Bounds from closed walks for the attractive Hubbard model on the honeycomb bilayer at n = 1

Spin-½ electrons move on an infinite two-dimensional lattice with sites A, B, C and D in each cell. Each cell's bonds, with the far end's cell offset in brackets, are of two types:
  α: A–B, C–D, B–A(1,0), D–C(1,0), B–A(0,1), D–C(0,1), with t = 1
  β (between the layers): A–C, B–D, with t = 2
Each site has four bonds.

  H = −Σ_bonds t T_ij + Σ_sites U d_i,

with T_ij = Σ_σ (c†_iσ c_jσ + h.c.), n_i = n_i↑ + n_i↓ and d_i = n_i↑ n_i↓. Here U = −2. There is n = 1 electron per site, and e is the ground-state energy per site. What do closed walks prove about e and ⟨d⟩?

Bounds are rounded outwards (lower ones down, upper ones up), and a tiny safety margin can shift even round values. Gaps come from the printed bounds, as does the percentage after “at least”, which is rounded down.

The Langer–Mattis bound. The lattice is bipartite, with A and D on one side and B and C on the other, so averaging over particle–hole conjugation makes every ⟨n_iσ⟩ = ½. Then b_iσ = (2n_i,−σ − 1)c_iσ has {b, b†} = 1 and ⟨{c, b†}⟩ = 0, so c and b obey Pauli's principle as two orbitals would. Since d = (c†b + b†c)/4 + n_σ/2, H is quadratic in them apart from U/4 per site, and a level ε of the hopping matrix gives the block [[ε, −0.25], [−0.25, 0]] for each spin. Filling the negative levels gives
  e ≥ −0.5 − avg √(ε² + 0.25),
where avg is the mean over that matrix's spectrum. The Fermi sea in a staggered potential ±Δ, averaged over its sign, has ⟨d_i⟩ = ¼ + m_i², m_i being its staggered shift of ⟨n_i↑⟩. With |U|m² ≥ 2Δm − Δ²/|U|,
  e ≤ −0.5 + Δ²/2 − avg √(ε² + Δ²).

At wave vector k the levels solve ε⁴ − (14 + 4 cos k₁ + 4 cos k₂ + 4 cos(k₁ − k₂))ε² + 7 + 2 cos 2k₁ + 4 cos(k₁ + k₂) + 2 cos 2k₂ + 4 cos(2k₁ − k₂) + 4 cos(k₁ − 2k₂) + 2 cos(2k₁ − 2k₂) = 0. Let w count the walks of j steps to each site, weighted by the product of their t. Then Σw², averaged over the start, is M_2j = avg ε^2j.
  From A (and likewise B, C and D), by j:
    1: 2 on C; 1 on B(−1,0), B(0,−1), B. Σw² = 7.
    2: 7 on A; 4 on D(−1,0), D(0,−1), D; 1 on A(−1,0), A(−1,1), A(0,−1), A(0,1), A(1,−1), A(1,0). Σw² = 103.
    3: 26 on C; 17 on B(−1,0), B(0,−1), B; 6 on C(−1,0), C(−1,1), C(0,−1), C(0,1), C(1,−1), C(1,0); 2 on B(−1,−1), B(−1,1), B(1,−1); 1 on B(−2,0), B(−2,1), B(0,−2), B(0,1), B(1,−2), B(1,0). Σw² = 1777.
    4: 103 on A; 72 on 3 sites; 32 on 6 sites; 16 on 3 sites; 8 on 6 sites; 2 on 6 sites; 1 on 6 sites. Σw² = 33487.
    5: 422 on C; 311 on 3 sites; 160 on 6 sites; 98 on 3 sites; 51 on 6 sites; 20 on 6 sites; 10 on 6 sites; 3 on 6 sites; 2 on 3 sites; 1 on 6 sites. Σw² = 669337.
    6: 1777 on A; 1364 on 3 sites; 780 on 6 sites; 536 on 3 sites; 292 on 6 sites; 144 on 6 sites; 75 on 6 sites; 36 on 6 sites; 24 on 3 sites; 12 on 6 sites; 3 on 12 sites; 1 on 6 sites. Σw² = 13931737.
So M_2 = 7, M_4 = 103, M_6 = 1777, M_8 = 33487, M_10 = 669337 and M_12 = 13931737.

In x = ε², the square root has negative even derivatives and positive odd ones. So Gauss's quadrature overestimates its mean, and Radau's, with an extra node at x = 0, underestimates it.
  One Gauss node, at M_2: e ≥ −0.5 − √(7 + 0.25) ≥ −3.1926.
  One Radau node, at M_4/M_2 = 103/7 with weight M_2²/M_4 = 49/103, and Δ = 0.6: −0.5 + 0.18 − (54/103) × 0.6 − (49/103)√(103/7 + 0.36) gives e ≤ −2.4816.
More nodes are zeros of the orthogonal polynomials P_(j+1) = εP_j − a_j P_(j−1), with a_j = 7, 54/7, 305/63, 23387/2745, ≈5.4628, ≈5.3128. Numbers marked ≈ are rounded from exact fractions, which the later steps use. An equation with ≈ has rounded coefficients, and the nodes solve the exact one. Each sum is of weight × square root, and its bound is certified from unrounded values.
  Gauss, to M_6: 9x² − 176x + 305 = 0 at 1.92182 and 17.63373; 0.67679 × 1.47371 + 0.32321 × 4.22892 ≈ 2.36422, so e ≥ −2.8643.
  Radau, to M_8, Δ = 0.5: 305x² − 8563x + 48572 = 0 at 7.88915 and 20.18626; 0.41271 × 0.50000 + 0.39483 × 2.85292 + 0.19246 × 4.52065 ≈ 2.20282, so e ≤ −2.5778.
  Gauss, to M_10: 3341x³ − 112051x² + 888972x − 618508 = 0 at 0.76849, 11.13446 and 21.63521; 0.52939 × 1.00920 + 0.34175 × 3.37409 + 0.12886 × 4.67816 ≈ 2.29018, so e ≥ −2.7902.
  Radau, to M_12, Δ = 0.45: x³ − 38.851x² + 415.24x − 1031.2 ≈ 0 at 3.56121, 12.97821 and 22.31149; 0.33861 × 0.45000 + 0.26893 × 1.94003 + 0.29079 × 3.63052 + 0.10167 × 4.74489 ≈ 2.21224, so e ≤ −2.6109.
Walks of 16 steps give −2.7754 ≤ e ≤ −2.6326, and of 24 steps give −2.7670 ≤ e ≤ −2.6447, and of 32 steps give −2.7644 ≤ e ≤ −2.6486, in <0.1 s. By Radau's rule the lower formula is at most −2.7625.

Anderson's bound instead spreads one cell of H − μN over equivalent terms of an operator h on the sites A00 B00 C00 D00 A01 A10, numbered from 1, and takes its lowest level over all particle numbers. Sites are named by position, so B10 is site B of cell (1,0). The best weights, at μ = −1, round to
  h = −2.48 T_12 − 2.06(T_25 + T_26)/2 − 1.46 T_34 − 1.46 T_13 − 2.54 T_24 − 0.01 d_1 − 6 d_2 − 2 d_3 + 0.01 d_4 + 3 n_2 + n_3.
With 0, 1, 2, … electrons the lowest levels are about 0.00, −3.25, −7.16, −7.58, −8.225, −8.225, −8.225, −8.225, −8.225, −7.58, −7.16, −3.25, 0.00. The proved minimum gives e ≥ [−8.2254 − 1 × 4]/4 ≥ −3.0564.
Below, U varies, and the best bounds' gap is relative to U/2 minus the upper bound.
U | Langer–Mattis | cluster | upper bound | gap
−0.5 | −2.2905 | −2.6286 | −2.2549 | 1.8%
−1 | −2.4375 | −2.7643 | −2.3839 | 2.8%
−2 | −2.7644 | −3.0564 | −2.6486 | 7.0%
−4 | −3.4987 | −3.7062 | −3.2520 | 20%
−8 | −5.1370 | −5.1927 | −4.7849 | 45%
The cluster is better in no row. At large |U| the two formulas tend to U/2 − 14/|U| and U/2 − 7/|U|.

At U = −2, a Hartree–Fock state (densities that differ by up to 0.50 on equivalent sites) improves the upper bound to −2.6519, so at least 2% of the gap between the two 32-step bounds lies on the upper side. Thus −2.7644 ≤ e ≤ −2.6519. The lower bound comes from walks of 32 steps, by a separate certificate that is not shown. Since e is concave in U with slope ⟨d⟩, the chord to U = 0 gives ⟨d⟩ ≥ (−2.1578 + 2.6519)/2 ≥ 0.247, no better than the obvious ¼, and that to U = −8 gives ⟨d⟩ ≤ (−2.6519 + 5.1370)/6 ≤ 0.415. The bound −2.1578 at U = 0 is from the same Gauss rule. Uncertified, the 32-step lower bound's slope is 0.344, and the best trial state has 0.266.